Weighted clusters for the spin-1/2 Heisenberg model on the square-hexagon-dodecagon lattice, J = (1, 1, 1)

Spins 1/2 sit on the infinite square-hexagon-dodecagon lattice (4.6.12). Its 2D cell has twelve sites (A1 to A12), and A10(−1,1) is A10 shifted by (−1,1) cells. Each cell's 18 bonds form three symmetry classes:
class 1, J₁ = 1: A1–A4, A2–A3, A5–A6, A7–A9, A8–A11, A10–A12 (making dimers)
class 2, J₂ = 1: A1–A2, A3–A4, A5–A11, A6–A8, A7–A10, A9–A12 (making dimers)
class 3, J₃ = 1: A1–A5, A2–A10(−1,1), A3–A8(0,1), A4–A9, A6–A7, A11–A12(−1,0) (making dimers)
H = Σ J Sᵢ·Sⱼ counts each bond once, with ħ = 1. Bound the ground-state energy per site, e.

Bounds are rounded outwards (lower ones down, upper ones up), and a tiny safety margin can shift even round values. Unless stated otherwise, gaps and percentages come from the printed numbers.

Let c₁, c₂, c₃ be the means of ⟨S·S⟩ over each class. Then e = 0.5 c₁ + 0.5 c₂ + 0.5 c₃. Adding angular momenta shows c₁ + c₂ + c₃ ≥ −5/4 on a three-arm star (A1, A2, A4, A5). Multiplying by 0.5 gives e ≥ −0.6250.

Any state bounds e from above. These repeat a unit along the given cell vectors, perhaps with commuting or disjoint gates on top, so that interval arithmetic can evaluate them on the infinite lattice.
optimized unit | repeated by | e ≤
twelve unentangled spins | (1,0) (0,1) | −0.375 + 10⁻⁶
twelve spins with 18 commuting gates exp(−iθSᶻSᶻ), one a bond, in local axes | (1,0) (0,1) | −0.5191
two 12-site clusters | (1,0) (1,−2) | −0.5296
one 12-site cluster joined by two 4-site gates | (1,0) (0,1) | −0.5480

For Anderson's cluster bound, spread one cell's total couplings, 6 for c₁, 6 for c₂ and 6 for c₃, over the matching terms in a cluster, to make an operator W. Averaged over its symmetry copies, ⟨W⟩ = 12e in the ground state, so e ≥ λ/12 for its lowest eigenvalue λ. The weights can be tuned, and other terms added with weights that cancel over equivalent places, since neither changes that average. These are six of 48 clusters tried with tuned weights, each the best trade-off of bound and simplicity in its size range, except IV, picked as a weaker contrast:
I, a class-3 bond with its four neighbours: A1, A5, A4, A6, A2, A11
II, A1 with its three neighbours and four further sites: A1, A4, A5, A2, A3, A6, A10(−1,1), A11
III, A1 with its three neighbours and seven further sites: A1, A4, A5, A2, A3, A9, A6, A10(−1,1), A11, A7, A8(0,1)
IV, a square with its four neighbours and four further sites: A1, A2, A3, A4, A5, A9, A8(0,1), A10(−1,1), A6, A7, A11(0,1), A12(−1,1)
V, A1 with its three neighbours and nine further sites: A1, A4, A5, A2, A3, A9, A6, A10(−1,1), A11, A7, A8, A8(0,1), A12
VI, a square with its four neighbours and eight further sites: A1, A2, A3, A4, A5, A9, A8(0,1), A10(−1,1), A6, A7, A11(0,1), A12(−1,1), A11, A12, A6(0,1), A7(−1,1)

The table has certified lower bounds on e, with the number of free weights in brackets. The gap is from a row's best bound to the best trial state's energy, relative to that energy's magnitude, 0.5480.
cluster | sites | bonds by class | equal weights | tuned weights | added pair terms | added four-site terms | gap | seconds
I | 6 | 2+2+1 | −0.6251 | none free | none free | none free | 14% | <0.1
II | 8 | 3+3+2 | −0.6292 | −0.5973 (5) | −0.5921 (13) | −0.5918 (49) | 8.0% | 0.3
III | 11 | 4+3+5 | −0.6212 | −0.5845 (9) | −0.5777 (37) | not run | 5.4% | 4
IV | 12 | 6+2+6 | −0.6788 | −0.5908 (2) | −0.5849 (5) | −0.5845 (20) | 6.7% | 1
V | 13 | 5+5+5 | −0.6098 | −0.5794 (12) | −0.5730 (57) | not run | 4.6% | 16
VI | 16 | 6+6+6 | −0.6191 | −0.5744 (3) | −0.5711 (11) | not run | 4.2% | 18
On VI, tuned weights close 63% of the gap from −0.6191 and added pair terms 4.6%. The 11 sites of III beat the 12 of IV by 0.0068.

Number the sites of VI from 1 to 16. Each row's terms share its weight evenly.
for | terms | equal weight | mean in a ground state of that W | tuned weight
c₁ | 1–4, 2–3 | 2 | −0.442 | 4.4
c₁ | 5–9, 6–10, 7–11, 8–12 | 4 | −0.277 | 1.6
c₂ | 1–2, 3–4 | 2 | −0.423 | 4.4
c₂ | 5–13, 6–14, 7–15, 8–16 | 4 | −0.604 | 1.6
c₃ | 1–5, 2–8, 3–7, 4–6 | 4 | −0.241 | 5.9
c₃ | 9–10, 11–12 | 2 | −0.605 | 0.1
Equal weights let c₃ be −0.605 on 9–10 but −0.241 on the equivalent 1–5. Tuning gives these two terms the weights 0.050 and 1.5, and both means become −0.344 in a mixture of the tuned W's lowest states. For total Sᶻ = 0, 1, 2, 3, 4, W's lowest levels are −6.8932, −6.8520, −6.7630, −6.5427, −6.1532, and no other sector goes below the least of them. With these rounded weights, interval Cholesky factorization proves W ≥ −6.8933, so e ≥ −0.5745. The table's −0.5744 comes from a separate certificate, with the weights tuned to seven decimals.

That optimum still tells apart operators that the lattice makes equivalent. Added terms equalize the sets (a), (b) and (c) in turn, each the best of up to four tried, using three of the eight further free weights.
set | added terms | mean just before its turn | weight
(a) | S·S on 1–7, 2–6, 3–5, 4–8 | −0.167 | 0.07
(a) | S·S on 9–14, 10–13, 11–16, 12–15 | −0.312 | −0.07
(b) | S·S on 1–3, 2–4 | 0.225 | −0.88
(b) | S·S on 9–13, 10–14, 11–15, 12–16 | 0.233 | 0.88
(c) | S·S on 1–11, 2–10, 3–9, 4–12 | 0.150 | −0.32
(c) | S·S on 5–14, 6–13, 7–16, 8–15 | 0.175 | 0.32
The six earlier weights are now 4.33, 1.67, 4.27, 1.73, 6, 0. With this rounding, W ≥ −6.8580, so e ≥ −0.5715, a gain of 0.003. With unrounded weights, the three steps bring 74%, 10% and 17% of the gain (101% in all, owing to rounding). The table's −0.5711 comes from a separate certificate, with all eleven free weights tuned to seven decimals.

The best lower bound is the table's entry for VI with added pair terms, whose certificate isn't printed. So −0.5711 ≤ e ≤ −0.5480, which is 0.1730 to 0.1961 below the unentangled state's −0.375. Quantum Monte Carlo on 768 sites at temperature 1/40 gives an uncertified −0.5558 ± 0.0001, 66% of the way from the lower bound to the upper.
uncertified mean | optimum of cluster VI | best trial state | difference × coefficient in e
c₁ | −0.4036 | −0.4091 | −0.0028
c₂ | −0.4043 | −0.3873 | 0.0085
c₃ | −0.3341 | −0.2996 | 0.0173
The last column adds up to 0.0230, which differs from cluster VI's gap of 0.0231 owing to rounding.

Retuning cluster V, without added terms, at other values of J₃ gives these bounds, beside its uncertified means:
J₃ | e ≥ | c₁ | c₂ | c₃
0.25 | −0.5037 | −0.50 | −0.50 | −0.06
0.5 | −0.5165 | −0.48 | −0.48 | −0.15
0.75 | −0.5415 | −0.44 | −0.45 | −0.25
1.25 | −0.6291 | −0.35 | −0.36 | −0.44
1.5 | −0.6888 | −0.29 | −0.31 | −0.51
2 | −0.8319 | −0.20 | −0.22 | −0.62
Used as a trial state at another J₃, the original ground state has energy e + (0.5 c₃)(J₃ − 1), which can't be below that row's bound. Since e ≤ −0.5480, J₃ = 1.5 gives c₃ ≥ (−0.6888 + 0.5480)/0.25 ≥ −0.564 and J₃ = 0.5 gives c₃ ≤ (−0.5165 + 0.5480)/(−0.25) ≤ −0.126.